Counting the vibrational levels of ⁴⁰Ca⁺–⁴He

Let ρ = r/(4.3 Å) > 0 be the scaled separation in ⁴⁰Ca⁺–⁴He, and u = 1/ρ. Without rotation, in cm⁻¹,

H = −B d²/dρ² + V, B = 0.2506, V = −75.1u⁴ + 249.8u⁶ − 690.1u⁸ + 785.6u¹⁰ − 366.8u¹² + 62.3u¹⁴.

B belongs to the reduced mass 3.638 daltons. V was fitted to counterpoise-corrected CCSD(T) energies in a diffuse triple-zeta basis from 3.5 to 6.3 Å (rms error 0.1% of the depth), so its coefficients are not the true long-range constants. The rounded numbers define H, whose continuum starts at 0.

Bound the number N of negative eigenvalues, and the scattering length of this model. All claims are about this model, not about experiment.

Bounds on the scattering length, and figures marked "at least" or "at most", are rounded outwards (lower ones down, upper ones up).

The substitution ψ(ρ) = ρφ(u) turns ⟨H⟩/B into ∫(φ′² + qφ²)du, where bound states have φ(0) = 0, and

q = V/(Bu⁴) ≈ −299.7 + 996.8u² − 2754u⁴ + 3135u⁶ − 1464u⁸ + 248.6u¹⁰.

The long tail is now a finite well, since q ≥ 0 beyond u ≈ 1.16865. Bargmann's bound is the integral of u|q| over that well, about 204.64 − 464.82 + 1169.17 − 1363.3 + 695.46 − 134.44 = 106.71, so N ≤ 106.

The curve Au⁶ − Cu⁴ is solvable at zero energy, by u·exp(−√(A/B)u²/2) times Laguerre polynomials, and gains a level each time C/√(AB) passes 3, 7, 11, …. It lies under V for A = 47 and C = 82.78, as 7.68 + 202.8u² − 690.1u⁴ + 785.6u⁶ − 366.8u⁸ + 62.3u¹⁰ ≥ 0. Then C/√(AB) = 24.12, so N ≤ 6.

By Sturm's oscillation theorem, N is the number of nodes of the solution of φ″ = qφ that decays into the repulsive wall; it need not vanish at u = 0. Enclose q between staircases and integrate from a point beyond which q ≥ 0. The higher staircase, started with φ = 0, raises H and can only lose nodes. The lower one, started with φ′ = 0, can only gain them. On 6 steps of 0.2, with the phase 0.2√(−q) of each step in units of π:

u | q at most | phase | nodes so far | q at least | phase | nodes so far
1.2 to 1 | 32 | – | 0 | −137 | 0.75 | 1
1 to 0.8 | −136 | 0.74 | 1 | −187 | 0.87 | 2
0.8 to 0.6 | −174 | 0.84 | 1 | −187 | 0.87 | 3
0.6 to 0.4 | −174 | 0.84 | 2 | −199 | 0.90 | 3
0.4 to 0.2 | −198 | 0.90 | 3 | −265 | 1.04 | 4
0.2 to 0 | −264 | 1.03 | 4 | −300 | 1.10 | 6

These staircases give 4 ≤ N ≤ 6. Once the two counts agree, no level crosses zero between the staircases, and the scattering length −4.3φ′(0)/φ(0) Å lies between theirs. Starting from u = 1.6:

steps | N | scattering length (Å) | time
16 | 4 to 5 | no bound | 40 ms
64 | 5 | [36, 95] | 200 ms
256 | 5 | [49, 73] | 10 ms
1024 | 5 | [58.0, 62.0] | 60 ms
4096 | 5 | [59.53, 60.43] | 200 ms

So ⁴⁰Ca⁺–⁴He has exactly 5 vibrational levels in this model. Bargmann's integral is 21.3 times that, and the solvable curve has 1 too many. The semiclassical count, the integer part of ∫√(−q)du/π + 1/4 = 5.282, is right. Gribakin and Flambaum's estimate of the length is −74.4385 tan 4.7816358π = 60.939 Å, which is too high by at least 0.50 Å. Some other isotopes, with 4096 steps:

pair | B | semiclassical | N | scattering length (Å)
⁴⁰Ca⁺–³He | 0.3251 | 4.67 | 4 | [−39.32, −38.73]
⁴²Ca⁺–³He | 0.324 | 4.68 | 4 | [−41.51, −40.91]
⁴⁴Ca⁺–³He | 0.3231 | 4.68 | 4 | [−43.37, −42.75]

Gaps and ratios use the printed bounds unless stated. Intermediate decimals and uncertified values are each rounded from full precision.